Band minimum with Rashba spin–orbit coupling and a Zeeman term, in a square lattice with plane group p4

A spin-½ particle in the infinite plane has H = p² + 0.8 p₁σy − 0.8 p₂σx + 0.1 σz + V, where p₁ and p₂ are the components of −i∇ along ∇x and across it (on the side of ∇y), and

V = 0.3 C₁ + 0.6 C₂ + 0.2 C₃
C₁ = cos x + cos y
C₂ = cos x cos y
C₃ = cos(3x + y) + cos(x − 3y)

Lengths are in units of a/2π and energies of (2πħ/a)²/2m, for a square of side a. Reciprocal vectors G = (h, j) have integer entries, and |G|² = h² + j². Bound its least energy E₁ over all Bloch vectors.

Bounds are rounded outwards (lower ones down, upper ones up), and squared distances are rounded up. Percentages come from the printed numbers.

Term by term V ≥ −(0.3×2 + 0.6×1 + 0.2×2) = −1.6, and subdividing the cell proves V ≥ v = −1.01. First bound E₀, the least energy of p² + V, whose eigenfunction is positive and so fully symmetric.

function | t = p² | mean square
f₁ = 1 | 0 | 1
f₂ = cos x + cos y | 1 | 1
f₃ = cos x cos y | 2 | 1/4
f₄ = cos 2x + cos 2y | 4 | 1
f₅ = cos(2x + y) + cos(x − 2y) | 5 | 1
f₆ = cos(2x − y) + cos(x + 2y) | 5 | 1
f₇ = cos 3x + cos 3y | 9 | 1
f₈ = cos(3x + y) + cos(x − 3y) | 10 | 1
f₉ = cos(3x + 2y) + cos(2x − 3y) | 13 | 1
f₁₀ = cos(4x + y) + cos(x − 4y) | 17 | 1

C₁f₁ = f₂
C₂f₁ = f₃
C₃f₁ = f₈
Vf₁ = 0.3 f₂ + 0.6 f₃ + 0.2 f₈
C₁f₂ = f₁ + 2 f₃ + (1/2) f₄
C₂f₂ = (1/2) f₂ + (1/4) f₅ + (1/4) f₆
C₃f₂ = (1/2) f₅ + (1/2) f₇ + (1/2) f₉ + (1/2) f₁₀
Vf₂ = 0.3 f₁ + 0.3 f₂ + 0.6 f₃ + 0.15 f₄ + 0.25 f₅ + 0.15 f₆ + 0.1 f₇ + 0.1 f₉ + 0.1 f₁₀

Orthogonal to f₁ and f₂, p² + V ≥ t + v ≥ 2 − 1.01 = 0.99. So E = −0.123 is a lower bound if the Schur complement of p² + V − E on f₁ and f₂ is nonnegative. Each other function lowers that by at most the product of its couplings over t + v − E, which leaves [[a, b], [b, c]], with
a = 0.123 − 0.09/1.113 − 0.04/9.113 ≥ 0.0377
c = 1.423 − 0.09/1.113 − 0.0225/3.113 − 0.085/4.113 − 0.01/8.113 − 0.01/12.113 − 0.01/16.113 ≥ 1.3115
|b| = |0.3 − 0.09/1.113| ≤ 0.2192
As a > 0 and ac ≥ b², E₀ ≥ −0.123. From above, f₁ + u f₂ has energy (0.6 u + 1.3 u²)/(1 + u²), and u = −0.22 gives E₀ ≤ −0.065. More functions give −0.0986 ≤ E₀ ≤ −0.0985.

Without V the least energy is min [p² − √(0.64 p² + 0.01)] = −0.175625, so E₁ ≥ −1.186. Multiplying the minimizing spinor plane wave by that eigenfunction gives E₁ ≤ E₀ − 0.175625 ≤ −0.274. Completing squares, H = (p₁ + 0.4σy)² + (p₂ − 0.4σx)² − 0.32 + 0.1σz + V. A gauge field, even a matrix one, can't bring the kinetic energy below that of the spinor's modulus, so this diamagnetic inequality gives E₁ ≥ E₀ − 0.32 − 0.1 ≥ −0.519. Or give a share s of p² to the spin terms and the rest to V, and add the two parts' least energies. These rows include the best of s = 0.1, 0.2, …, 0.9:

s | spin part ≥ | lattice part ≥ | E₁ ≥
0.5 | −0.328 | −0.156 | −0.484
0.7 | −0.240 | −0.210 | −0.450
0.9 | −0.192 | −0.405 | −0.597

V's symmetries, with the spin turned to match, leave 1/4 of the zone, a triangle with corners Γ = (0, 0), M = (1/2, 1/2) and M′ = (1/2, −1/2). Keep 138 spinor waves, and use H ≥ p² − 0.8 |p| − 1.11 on the rest, with |p| ≥ |G| − max |k|, in a Schur complement at energy 0.5, to get a lower matrix. Cut the domain into cells, and let μ be the lower matrix's least eigenvalue at k, which is at most the lowest band there. For any point c, μ − |k − c|² is concave in k, so its least value at the corners bounds the whole cell. With rounded entries, eight triangles give E₁ ≥ −0.331:

corners | μ there | c | squared distance to c | least difference
Γ, (1/4, 0), (1/4, −1/4) | −0.231, −0.281, −0.302 | (0.23, −0.17) | 0.082, 0.030, 0.007 | −0.313
Γ, (1/4, 1/4), (1/4, 0) | −0.231, −0.302, −0.281 | (0.23, 0.17) | 0.082, 0.007, 0.030 | −0.313
(1/4, −1/4), (1/2, −1/4), M′ | −0.302, −0.302, −0.261 | (0.38, −0.29) | 0.019, 0.016, 0.059 | −0.321
(1/4, −1/4), (1/2, 0), (1/2, −1/4) | −0.302, −0.291, −0.302 | (0.38, −0.15) | 0.027, 0.037, 0.025 | −0.329
(1/4, 0), (1/4, 1/4), (1/2, 0) | −0.281, −0.302, −0.291 | (0.36, 0.14) | 0.032, 0.025, 0.040 | −0.331
(1/4, 0), (1/2, 0), (1/4, −1/4) | −0.281, −0.291, −0.302 | (0.36, −0.14) | 0.032, 0.040, 0.025 | −0.331
(1/4, 1/4), (1/2, 1/4), (1/2, 0) | −0.302, −0.302, −0.291 | (0.38, 0.15) | 0.027, 0.025, 0.037 | −0.329
(1/4, 1/4), M, (1/2, 1/4) | −0.302, −0.261, −0.302 | (0.38, 0.29) | 0.019, 0.059, 0.016 | −0.321

Ritz's value at about (0.305, 0.297), found by the bisection below, gives E₁ ≤ −0.304714. The slack is the distance to the best upper bound, as a share of E₀ − E₁ ≈ 0.206. Now bisect the worst cell repeatedly, each half keeping its parent's bound if that is better. Here the corner values and distances aren't rounded.

method | E₁ ≥ | slack | time
diamagnetic | −0.519 | 104% | –
sharing, s = 0.7 | −0.450 | 71% | –
one triangle | −0.511 | 100% | 14 ms
eight triangles | −0.328 | 11% | 0.2 s
30 triangles | −0.3081 | 1.6% | 0.6 s
120 triangles | −0.304759 | 0.022% | 3.8 s

So −0.304759 ≤ E₁ ≤ −0.304714. At Γ the band is at least −0.231, so the minimum isn't there. The spin terms gain between 1.17 and 1.18 times what they do without V. At other couplings:

spin–orbit terms times | E₀ − E₁ | without V | a near-best k
0.5 | [0.106, 0.107] | 0.100 | (0, 0)
1 | [0.206, 0.207] | 0.176 | (0.30, 0.30)
1.5 | [0.449, 0.450] | 0.367 | (0.50, 0.40)